# A lower bound from separate bonds, with squares for the couplings between them: two C–H σ bonds and one lone pair of the molecule CN=[SiH2] with its C–H6 bond stretched to 1.65 Å

The molecule CH₅NSi (SMILES CN=[SiH2]), with its C–H6 bond stretched from 1.09 to 1.65 Å. Bond lengths in Å: C–H5 1.09. We keep 6 electrons in 5 atom-centred combinations of RHF/6-31G* orbitals, and freeze the other 26. They are 1 = sp(C→H5), 2 = s(H5), 3 = sp(N), 4 = sp(C→H6), 5 = s(H6). Only the Coulomb integrals (pp|qq) and the larger exchange integrals (pq|pq) are kept, and the mean field of the others is included in h. Off-diagonal elements of h that are smaller than 20 millihartree are dropped.

H = Σ h_pq E_pq + ½ Σ (pq|rs) (E_pq E_rs − δ_qr E_ps), where E_pq = a†_p↑ a_q↑ + a†_p↓ a_q↓. It is defined by these rounded integrals, in units of 5 millihartree, with h_pq = h_qp and (pq|rs) = (qp|rs) = (rs|pq). Any others are zero.
h11 = −483, h22 = −375, h33 = −429, h44 = −460, h55 = −342, h12 = −82, h13 = 12, h14 = −13, h15 = −5, h23 = −4, h25 = −7, h34 = 12, h45 = −36
(11|11) = 163, (11|22) = 100, (11|33) = 57, (11|44) = 121, (11|55) = 58, (22|22) = 162, (22|33) = 43, (22|44) = 72, (22|55) = 44, (33|33) = 137, (33|44) = 58, (33|55) = 39, (44|44) = 135, (44|55) = 72, (55|55) = 135
(14|14) = 12

Proved bounds are rounded outwards, the gaps between them come from the printed numbers, and a number after “at most” is rounded up. Means, estimates and other approximate numbers below are rounded one at a time, so a list of them can miss its exact total in the last digit, and one that shows as zero may just be small. The bounds and gains that are used to compare choices come from unrounded coefficients, so a proof with rounded ones can differ from them. Choices that are combined are tuned again together, so their gains do not simply add.

The aim is to bound the lowest energy E of 6 electrons from below, while solving nothing larger than two orbitals. Write E12 for E_pq with p = 1 and q = 2, n1 = E11, T12 = E12 + E21, d1 = n1 (n1 − 1)/2 for double occupation, and |X|² = X†X.

An exchange integral K = (pq|pq) contributes −½ K n_p n_q − 2K S_p·S_q + K P_pq to H, where S_p is the spin in orbital p and P_pq = (E_pq² + E_qp²)/2 moves a pair. Between fragments, count its first term as part of the Coulomb repulsion.

## Choosing the fragments

Keep together pairs of orbitals that form bonds in the Hartree–Fock state, and give each fragment the number of electrons that it has there, rounded:
A: orbitals 1 and 2, joined by h12 = −82, with two electrons
B: orbital 3, with two electrons
C: orbitals 4 and 5, joined by h45 = −36, with two electrons
Solving each bond in the mean field of the rest gives occupations near m = (1.1, 0.9, 2, 1, 1). The potential that these put on each orbital from the other fragments is (287, 202, 198.4, 307.3, 181.4). Measure each fragment's excess of electrons Q, and each bond's dipole D, from them:
QA = n1 + n2 − 2, QB = n3 − 2, QC = n4 + n5 − 2
DA = (n1 − n2)/2 − 0.1, DC = (n4 − n5)/2

Then, with the mean field's double counting as the constant,
H = −691.5 + HA + HB + HC + W + 12 T13 − 13 T14 − 5 T15 − 4 T23 − 7 T25 + 12 T34 − 24 S1·S4 + 12 P14
HA = −196 n1 − 173 n2 + 163 d1 + 162 d2 + 100 n1 n2 − 82 T12
HB = −230.6 n3 + 137 d3
HC = −152.7 n4 − 160.6 n5 + 135 d4 + 135 d5 + 72 n4 n5 − 36 T45
W = 50 QA QB + 72.25 QA QC + 42.5 QA DC + 48.5 QB QC + 14 QB DA + 19 QB DC + 28.5 QC DA + 29 DA DC

## A trial state

Each bond's lowest singlet comes from a 3 × 3 matrix. With the electrons created in the order of their orbitals, up before down, the fragments' states are close to
φA = 47|20⟩ + 50|↑↓⟩ − 50|↓↑⟩ + 37|02⟩, with ⟨HA⟩ ≈ −405.73 and ⟨DA²⟩ ≈ 0.41
φB = |2⟩, with ⟨HB⟩ ≈ −324.20
φC = 30|20⟩ + 50|↑↓⟩ − 50|↓↑⟩ + 35|02⟩, with ⟨HC⟩ ≈ −288.56 and ⟨DC²⟩ ≈ 0.30
From the unrounded means, their product Φ has an energy of about −1709.98. Mixing in a little of what the couplings do to it, in amounts that are tuned numerically with the whole of H, gives
ψ = (1 − 0.08 DA DC − 0.06 E13 + 0.04 E14 + 0.03 E23 − 0.02 E24 + 0.02 E25 + 0.03 E41 + 0.02 E42 − 0.09 E43 + 0.02 E51 + 0.02 E52 + 0.02 E53) Φ
and summing exactly over its determinants shows that E ≤ −1713.44.

## A first bound

Each T lies between −2 and 2, so the hops between fragments contribute at least −106. Each P_pq − 2 S_p·S_q is at least −1, as its two parts act on different occupations, so the exchange contributes at least −12. W has only cross terms, and since 2xy ≥ −x² − y², it becomes a sum of squares once enough of each Q² and D² is added. What is added is subtracted from that fragment's Hamiltonian. The amounts are tuned numerically. A Q² costs nothing so long as the fragment still prefers its own number of electrons, but a D² costs its mean value, so the tuning keeps those small.

Completing squares exactly, with the last Q eliminated, confirms that
W + 94.1 QA² + 71.7 QB² + 64.9 QC² + 19.3 DA² + 24.8 DC² ≥ 0.
Subtract from each fragment's Hamiltonian all the terms that were added for it to complete squares, and also μQ, with μ = −17, which changes nothing as the Q add up to zero. Its lowest levels with each number of electrons, rounded down, are then these.

| fragment | 0 | 1 | 2 | 3 | 4 |
| --- | --- | --- | --- | --- | --- |
| A | −410.60 | −383.18 | −413.82 | −355.62 | −355.60 |
| B | −320.80 | −319.30 | −324.20 | none | none |
| C | −293.60 | −280.97 | −296.94 | −281.27 | −294.20 |

Adding the lowest of each gives E ≥ −691.5 − 106 − 12 − 413.82 − 324.2 − 296.94 = −1844.46.

The lower bound is at most 131.02 below the upper bound. Evaluating each nonnegative part in ψ shows where that slack lies.

| part | slack |
| --- | --- |
| the bound on the hops | 100.11 |
| the bound on the exchange | 12.01 |
| the quadratic form | 16.65 |
| fragment A, above its lowest level | 0.87 |
| fragment B, above its lowest level | 0.10 |
| fragment C, above its lowest level | 1.29 |
| rounding of the total and of the rows above | −0.01 |

## What to improve

The couplings lower the energy from Φ to ψ by only about 3.46, as they act at second order, while this bound pays for them at first order. The cure is to use squares whose large part gives zero on Φ.

For the hops, it may help to use each bond's bonding and antibonding orbitals, which are nearly full and nearly empty unless the bond is stretched. Name them after the bond, with a star for antibonding. Before normalizing, simple ones are
A = (1, 1) and A* = (1, −1) on orbitals 1 and 2, with ⟨nA*⟩ ≈ 0.02 in φA
C = (1, 1) and C* = (1, −1) on orbitals 4 and 5, with ⟨nC*⟩ ≈ 0.09 in φC
Between the normalized orbitals, the hops are
(8/√2) T(A, 3) + (16/√2) T(A*, 3) − 12.5 T(A, C) − 0.5 T(A, C*) − 5.5 T(A*, C) − 7.5 T(A*, C*) + (12/√2) T(3, C) + (12/√2) T(3, C*)

With the best coefficients, better squares would gain this much (computed, not proved).

| better squares for | gain |
| --- | --- |
| the hops as they stand | 72.60 |
| the hops in terms of bonding and antibonding orbitals | 91.54 |
| the exchange | 9.30 |
| the dipoles | 15.21 |

Combined with the exchange and the dipoles, the two ways of treating the hops would gain about 101.53 and 117.42 in all, when tuned together. Treat the hops in terms of bonding and antibonding orbitals, the exchange and the dipoles.

Besides rounding, two things can make a proof fall short: its tuning leaves safety margins, and it doesn't split a coupling between two fragments if either unrounded part would be under a fifth of it.

## Squares for the hops that Pauli's principle blocks

A hop τ T between two nearly full orbitals p and q can hardly act. Summing over spin, |α a_p† − τ a_q†|²/α = τ T_pq + α (2 − n_p) + (τ²/α)(2 − n_q), in which both new terms nearly vanish on Φ. Between two nearly empty orbitals, use |α a_p + τ a_q|²/α in the same way. With α tuned, and rounding up,
(8/√2) T(A, 3) + 5.53(2 − nA) + 5.79(2 − n3) ≥ 0
−12.5 T(A, C) + 19.1(2 − nA) + 8.19(2 − nC) ≥ 0
−7.5 T(A*, C*) + 10.6 nA* + 5.31 nC* ≥ 0
(12/√2) T(3, C) + 13.3(2 − n3) + 5.42(2 − nC) ≥ 0

## Squares for the charge transfer

Let [Q > 0] and [Q < 0] project on too many and too few electrons in the fragment of orbital p. Removing an electron from p either starts from Q > 0 or ends at Q < 0, so, summing over spin,
|α a_p [Q > 0] + τ a_q|²/α + |α′ a_p† [Q < 0] − τ a_q†|²/α′ = τ T_pq + α n_p [Q > 0] + (τ²/α) n_q + α′ (2 − n_p) [Q < 0] + (τ²/α′)(2 − n_q).
The terms with α and α′ act only on ionized fragments, whose levels have room to come down. A hop's coefficient can be split into a part τ for each of its ends, to use the room in both fragments. With tuned values, and rounding up,
(9/√2) T(A*, 3) + 36 nA* [QA > 0] + 1.13 n3 + 13(2 − nA*) [QA < 0] + 3.12(2 − n3) ≥ 0
(7/√2) T(A*, 3) + 24(2 − n3) [QB < 0] + 1.03(2 − nA*) ≥ 0
−0.5 T(A, C*) + 0.86 nA [QA > 0] + 0.3 nC* + 6.1(2 − nA) [QA < 0] + 0.05(2 − nC*) ≥ 0
−1.5 T(A*, C) + 8.3 nA* [QA > 0] + 0.28 nC + 5.1(2 − nA*) [QA < 0] + 0.45(2 − nC) ≥ 0
−4 T(A*, C) + 3.83 nC [QC > 0] + 4.18 nA* + 28(2 − nC) [QC < 0] + 0.58(2 − nA*) ≥ 0
(12/√2) T(3, C*) + 41(2 − n3) [QB < 0] + 1.76(2 − nC*) ≥ 0

## Squares for the exchange

The spin S_p of one orbital in a bond turns the bond's singlet into its triplet. So does the anti-Hermitian spin current S_pq − S_qp, where S_pq = ½ a_p† σ a_q with σ the Pauli matrices. A combination Y of the two annihilates the singlet if, apart from its sign, the current's coefficient is the covalent amplitude divided by the sum of the ionic ones. Rounding that gives
Y1 = S1 − 0.6(S12 − S21)

For a spin S_r in another fragment, summing over components, |α Y_p + ½ τ S_r|²/α = τ S_p·S_r + α |Y_p|² + (τ²/4α) S_r², and α can grow until an excited level of p's fragment comes down to its ground state. With tuned values, and rounding up,
−24 S1·S4 + 48|Y1|² + 3 S4² ≥ 0

Removing a pair from orbital p, with b_p = a_p↓ a_p↑, either starts from Q > 0 in its fragment or ends at Q < −1. With brackets for the projectors on these, and e_p = 1 − n_p + d_p for an empty orbital, the squares |α b_p [Q > 0] + τ b_q|²/α + |α′ b_p† [Q < −1] + τ b_q†|²/α′ give, after rounding up,
12 P14 + 24.2 d1 [QA > 0] + 5.96 d4 + 99 e1 [QA < −1] + 1.46 e4 ≥ 0

## Squares for the dispersion

Give half of each product of two dipoles to each of its bonds. The terms of W with a dipole are then Σ D V, where the fields are
VA = 14 QB + 28.5 QC + 14.5 DC
VC = 42.5 QA + 19 QB + 14.5 DA
D doesn't vanish on a bond's state φ, but the anti-Hermitian current E_pq − E_qp excites φ in nearly the same way. So R = D + y (E_pq − E_qp) nearly annihilates it, when y minimizes the length of Rφ:
RA = DA − 0.42(E12 − E21), with ⟨|RA|²⟩ ≈ 0.000 in φA
RC = DC − 0.32(E45 − E54), with ⟨|RC|²⟩ ≈ 0.003 in φC
The current drops out of the cross term of the square w |R + V/2w|² = w |R|² + D V + V²/4w, because it commutes with V. That replaces D V by −V²/4w, a polarization energy, and subtracts w |R|² from the bond's Hamiltonian. So w can grow until that brings one of the bond's other levels down to φ. Tuning all the coefficients together gives w = 44.6 for A and w = 47.6 for C. What is left of W is its terms with two Q, which we call W′.

## The improved bound

Completing squares exactly, with the last Q eliminated, confirms that
W′ − VA²/178.4 − VC²/190.4 + 51.3 QA² + 6.4 QB² + 48.1 QC² + 2.4 DA² + 2.3 DC² ≥ 0.
Subtract from each fragment's Hamiltonian all the terms that were added for it to complete squares, and also μQ, with μ = 0, which changes nothing as the Q add up to zero. Its lowest levels with each number of electrons, rounded down, are then these.

| fragment | 0 | 1 | 2 | 3 | 4 |
| --- | --- | --- | --- | --- | --- |
| A | −405.55 | −407.88 | −411.22 | −409.60 | −362.75 |
| B | −200.02 | −325.34 | −326.46 | none | none |
| C | −281.60 | −296.80 | −298.11 | −297.07 | −286.40 |

Adding the lowest of each gives E ≥ −691.5 − 411.22 − 326.46 − 298.11 = −1727.29.

The lower bound is at most 13.85 below the upper bound. Evaluating each nonnegative part in ψ shows where that slack lies.

| part | slack |
| --- | --- |
| the squares for T(A, 3) | 0.31 |
| the squares for T(A*, 3) | 2.36 |
| the squares for T(A, C) | 1.08 |
| the squares for T(A, C*) | 0.13 |
| the squares for T(A*, C) | 1.66 |
| the squares for T(A*, C*) | 0.67 |
| the squares for T(3, C) | 0.64 |
| the squares for T(3, C*) | 1.64 |
| the squares for S1·S4 | 1.63 |
| the squares for P14 | 1.16 |
| the square with RA | 0.19 |
| the square with RC | 0.38 |
| the quadratic form | 0.93 |
| fragment A, above its lowest level | 0.56 |
| fragment B, above its lowest level | 0.02 |
| fragment C, above its lowest level | 0.49 |

## Result

So −1727.29 ≤ E ≤ −1713.44 is proved for this Hamiltonian. The window is 13.85 wide (about 69 millihartree). Diagonalizing in floating point gives E ≈ −1713.79, which isn't part of the proof.

# The same method for two C–H σ bonds and one lone pair of the molecule CN=[SiH2] with its C–H6 bond stretched to 2.30 Å

The molecule CH₅NSi (SMILES CN=[SiH2]), with its C–H6 bond stretched from 1.09 to 2.30 Å. Bond lengths in Å: C–H5 1.09. We keep 6 electrons in 5 atom-centred combinations of RHF/6-31G* orbitals, and freeze the other 26. They are 1 = sp(C→H5), 2 = s(H5), 3 = sp(N), 4 = p(C→H6), 5 = s(H6). Only the Coulomb integrals (pp|qq) and the larger exchange integrals (pq|pq) are kept, and the mean field of the others is included in h. Off-diagonal elements of h that are smaller than 20 millihartree are dropped.

H = Σ h_pq E_pq + ½ Σ (pq|rs) (E_pq E_rs − δ_qr E_ps), where E_pq = a†_p↑ a_q↑ + a†_p↓ a_q↓. It is defined by these rounded integrals, in units of 5 millihartree, with h_pq = h_qp and (pq|rs) = (qp|rs) = (rs|pq). Any others are zero.
h11 = −461, h22 = −363, h33 = −426, h44 = −423, h55 = −294, h12 = −81, h13 = 13, h14 = −12, h23 = −5, h24 = 6, h25 = −4, h34 = 12, h45 = −19
(11|11) = 164, (11|22) = 100, (11|33) = 57, (11|44) = 115, (11|55) = 46, (22|22) = 162, (22|33) = 43, (22|44) = 70, (22|55) = 37, (33|33) = 139, (33|44) = 61, (33|55) = 34, (44|44) = 117, (44|55) = 54, (55|55) = 117
(14|14) = 12

The aim is to bound the lowest energy E of 6 electrons from below, while solving nothing larger than two orbitals.

## Choosing the fragments

Keep together pairs of orbitals that form bonds in the Hartree–Fock state, and give each fragment the number of electrons that it has there, rounded:
A: orbitals 1 and 2, joined by h12 = −81, with two electrons
B: orbital 3, with two electrons
C: orbitals 4 and 5, joined by h45 = −19, with two electrons
Solving each bond in the mean field of the rest gives occupations near m = (1.1, 0.9, 2, 0.9, 1.1). The potential that these put on each orbital from the other fragments is (262.7, 189.7, 193.7, 304.9, 151.9). Measure each fragment's excess of electrons Q, and each bond's dipole D, from them:
QA = n1 + n2 − 2, QB = n3 − 2, QC = n4 + n5 − 2
DA = (n1 − n2)/2 − 0.1, DC = (n4 − n5)/2 + 0.1

Then, with the mean field's double counting as the constant,
H = −644.3 + HA + HB + HC + W + 13 T13 − 12 T14 − 5 T23 + 6 T24 − 4 T25 + 12 T34 − 24 S1·S4 + 12 P14
HA = −198.3 n1 − 173.3 n2 + 164 d1 + 162 d2 + 100 n1 n2 − 81 T12
HB = −232.3 n3 + 139 d3
HC = −118.1 n4 − 142.1 n5 + 117 d4 + 117 d5 + 54 n4 n5 − 19 T45
W = 50 QA QB + 65.5 QA QC + 48 QA DC + 47.5 QB QC + 14 QB DA + 27 QB DC + 24 QC DA + 30 DA DC

## A trial state

Each bond's lowest singlet comes from a 3 × 3 matrix. With the electrons created in the order of their orbitals, up before down, the fragments' states are close to
φA = 47|20⟩ + 50|↑↓⟩ − 50|↓↑⟩ + 36|02⟩, with ⟨HA⟩ ≈ −406.31 and ⟨DA²⟩ ≈ 0.40
φB = |2⟩, with ⟨HB⟩ ≈ −325.60
φC = 18|20⟩ + 50|↑↓⟩ − 50|↓↑⟩ + 33|02⟩, with ⟨HC⟩ ≈ −225.40 and ⟨DC²⟩ ≈ 0.21
From the unrounded means, their product Φ has an energy of about −1601.61. Mixing in a little of what the couplings do to it, in amounts that are tuned numerically with the whole of H, gives
ψ = (1 − 0.09 DA DC − 0.07 E13 + 0.07 E14 + 0.04 E23 − 0.05 E24 + 0.02 E25 + 0.03 E41 − 0.12 E43 + 0.02 E53) Φ
and summing exactly over its determinants shows that E ≤ −1606.29.

## A first bound

Each T lies between −2 and 2, so the hops between fragments contribute at least −104. Each P_pq − 2 S_p·S_q is at least −1, as its two parts act on different occupations, so the exchange contributes at least −12.

Completing squares exactly, with the last Q eliminated, confirms that
W + 93.9 QA² + 71.8 QB² + 48.7 QC² + 18.4 DA² + 30.6 DC² ≥ 0.
Subtract from each fragment's Hamiltonian all the terms that were added for it to complete squares, and also μQ, with μ = −18, which changes nothing as the Q add up to zero. Its lowest levels with each number of electrons, rounded down, are then these.

| fragment | 0 | 1 | 2 | 3 | 4 |
| --- | --- | --- | --- | --- | --- |
| A | −411.79 | −384.19 | −413.97 | −356.66 | −356.99 |
| B | −323.20 | −322.10 | −325.60 | none | none |
| C | −231.11 | −225.76 | −233.34 | −224.96 | −229.51 |

Adding the lowest of each gives E ≥ −644.3 − 104 − 12 − 413.97 − 325.6 − 233.34 = −1733.21.

The lower bound is at most 126.92 below the upper bound.

| part | slack |
| --- | --- |
| the bound on the hops | 95.38 |
| the bound on the exchange | 12.02 |
| the quadratic form | 16.17 |
| fragment A, above its lowest level | 1.31 |
| fragment B, above its lowest level | 0.11 |
| fragment C, above its lowest level | 1.93 |

## What to improve

The couplings lower the energy from Φ to ψ by only about 4.68, as they act at second order, while this bound pays for them at first order.

For the hops, it may help to use each bond's bonding and antibonding orbitals, which are nearly full and nearly empty unless the bond is stretched. Before normalizing, simple ones are
A = (1, 1) and A* = (1, −1) on orbitals 1 and 2, with ⟨nA*⟩ ≈ 0.02 in φA
C = (3, 4) and C* = (4, −3) on orbitals 4 and 5, with ⟨nC*⟩ ≈ 0.20 in φC
Between the normalized orbitals, the hops are
(8/√2) T(A, 3) + (18/√2) T(A*, 3) − (34/√50) T(A, C) − (12/√50) T(A, C*) − (38/√50) T(A*, C) − (84/√50) T(A*, C*) + 7.2 T(3, C) + 9.6 T(3, C*)

With the best coefficients, better squares would gain this much (computed, not proved).

| better squares for | gain |
| --- | --- |
| the hops as they stand | 67.09 |
| the hops in terms of bonding and antibonding orbitals | 81.94 |
| the exchange | 9.15 |
| the dipoles | 13.86 |

Combined with the exchange and the dipoles, the two ways of treating the hops would gain about 95.52 and 105.93 in all, when tuned together. Treat the hops in terms of bonding and antibonding orbitals, the exchange and the dipoles.

## Squares for the hops that Pauli's principle blocks

With α tuned, and rounding up,
(8/√2) T(A, 3) + 6.15(2 − nA) + 5.21(2 − n3) ≥ 0
−(34/√50) T(A, C) + 9.8(2 − nA) + 2.36(2 − nC) ≥ 0
−(84/√50) T(A*, C*) + 25 nA* + 5.65 nC* ≥ 0
7.2 T(3, C) + 13.6(2 − n3) + 3.82(2 − nC) ≥ 0

Bond C doesn't fit that premise well: 2 − nC and nC* both have a mean of about 0.20 in Φ, so its terms don't nearly vanish, and its squares, though still valid, can leave more slack.

## Squares for the charge transfer

With tuned values, and rounding up,
(12/√2) T(A*, 3) + 37 nA* [QA > 0] + 1.95 n3 + 11.3(2 − nA*) [QA < 0] + 6.38(2 − n3) ≥ 0
(6/√2) T(A*, 3) + 15(2 − n3) [QB < 0] + 1.2(2 − nA*) ≥ 0
−(12/√50) T(A, C*) + 4.2 nA [QA > 0] + 0.69 nC* + 8.9(2 − nA) [QA < 0] + 0.33(2 − nC*) ≥ 0
−(27/√50) T(A*, C) + 14 nA* [QA > 0] + 1.05 nC + 9.6(2 − nA*) [QA < 0] + 1.52(2 − nC) ≥ 0
−(11/√50) T(A*, C) + 1.43 nC [QC > 0] + 1.7 nA* + 7(2 − nC) [QC < 0] + 0.35(2 − nA*) ≥ 0
9.6 T(3, C*) + 29.1(2 − n3) [QB < 0] + 3.17(2 − nC*) ≥ 0

## Squares for the exchange

The spin S_p of one orbital in a bond turns the bond's singlet into its triplet. So does the anti-Hermitian spin current S_pq − S_qp, where S_pq = ½ a_p† σ a_q with σ the Pauli matrices. A combination Y of the two annihilates the singlet if, apart from its sign, the current's coefficient is the covalent amplitude divided by the sum of the ionic ones. Rounding that gives
Y1 = S1 − 0.6(S12 − S21)

With tuned values, and rounding up,
−24 S1·S4 + 39.1|Y1|² + 3.69 S4² ≥ 0

Removing a pair from orbital p, with b_p = a_p↓ a_p↑, either starts from Q > 0 in its fragment or ends at Q < −1. With brackets for the projectors on these, and e_p = 1 − n_p + d_p for an empty orbital, the squares |α b_p [Q > 0] + τ b_q|²/α + |α′ b_p† [Q < −1] + τ b_q†|²/α′ give
12 P14 + 16.3 d1 [QA > 0] + 8.84 d4 + 110 e1 [QA < −1] + 1.31 e4 ≥ 0

## Squares for the dispersion

The terms of W with a dipole are then Σ D V, where the fields are
VA = 14 QB + 24 QC + 15 DC
VC = 48 QA + 27 QB + 15 DA
D doesn't vanish on a bond's state φ, but the anti-Hermitian current E_pq − E_qp excites φ in nearly the same way. So R = D + y (E_pq − E_qp) nearly annihilates it, when y minimizes the length of Rφ:
RA = DA − 0.41(E12 − E21), with ⟨|RA|²⟩ ≈ 0.000 in φA
RC = DC − 0.25(E45 − E54), with ⟨|RC|²⟩ ≈ 0.008 in φC
Tuning all the coefficients together gives w = 44.9 for A and w = 49.5 for C.

## The improved bound

Completing squares exactly, with the last Q eliminated, confirms that
W′ − VA²/179.6 − VC²/198 + 43.7 QA² + 11 QB² + 42.4 QC² + 4.3 DA² + 4.2 DC² ≥ 0.
Subtract from each fragment's Hamiltonian all the terms that were added for it to complete squares, and also μQ, with μ = −14, which changes nothing as the Q add up to zero. Its lowest levels with each number of electrons, rounded down, are then these.

| fragment | 0 | 1 | 2 | 3 | 4 |
| --- | --- | --- | --- | --- | --- |
| A | −407.90 | −411.07 | −412.46 | −410.46 | −344.60 |
| B | −210.58 | −328.54 | −329.50 | none | none |
| C | −235.85 | −240.41 | −241.63 | −239.09 | −239.02 |

Adding the lowest of each gives E ≥ −644.3 − 412.46 − 329.5 − 241.63 = −1627.89.

The lower bound is at most 21.60 below the upper bound.

| part | slack |
| --- | --- |
| the squares for T(A, 3) | 0.44 |
| the squares for T(A*, 3) | 3.73 |
| the squares for T(A, C) | 0.77 |
| the squares for T(A, C*) | 0.78 |
| the squares for T(A*, C) | 2.47 |
| the squares for T(A*, C*) | 1.44 |
| the squares for T(3, C) | 1.29 |
| the squares for T(3, C*) | 3.08 |
| the squares for S1·S4 | 2.21 |
| the squares for P14 | 0.94 |
| the square with RA | 0.18 |
| the square with RC | 0.75 |
| the quadratic form | 1.94 |
| fragment A, above its lowest level | 0.39 |
| fragment B, above its lowest level | 0.03 |
| fragment C, above its lowest level | 1.17 |
| rounding of the total and of the rows above | −0.01 |

## Result

So −1627.89 ≤ E ≤ −1606.29 is proved for this Hamiltonian. The window is 21.60 wide (about 108 millihartree). Diagonalizing in floating point gives E ≈ −1606.73, which isn't part of the proof.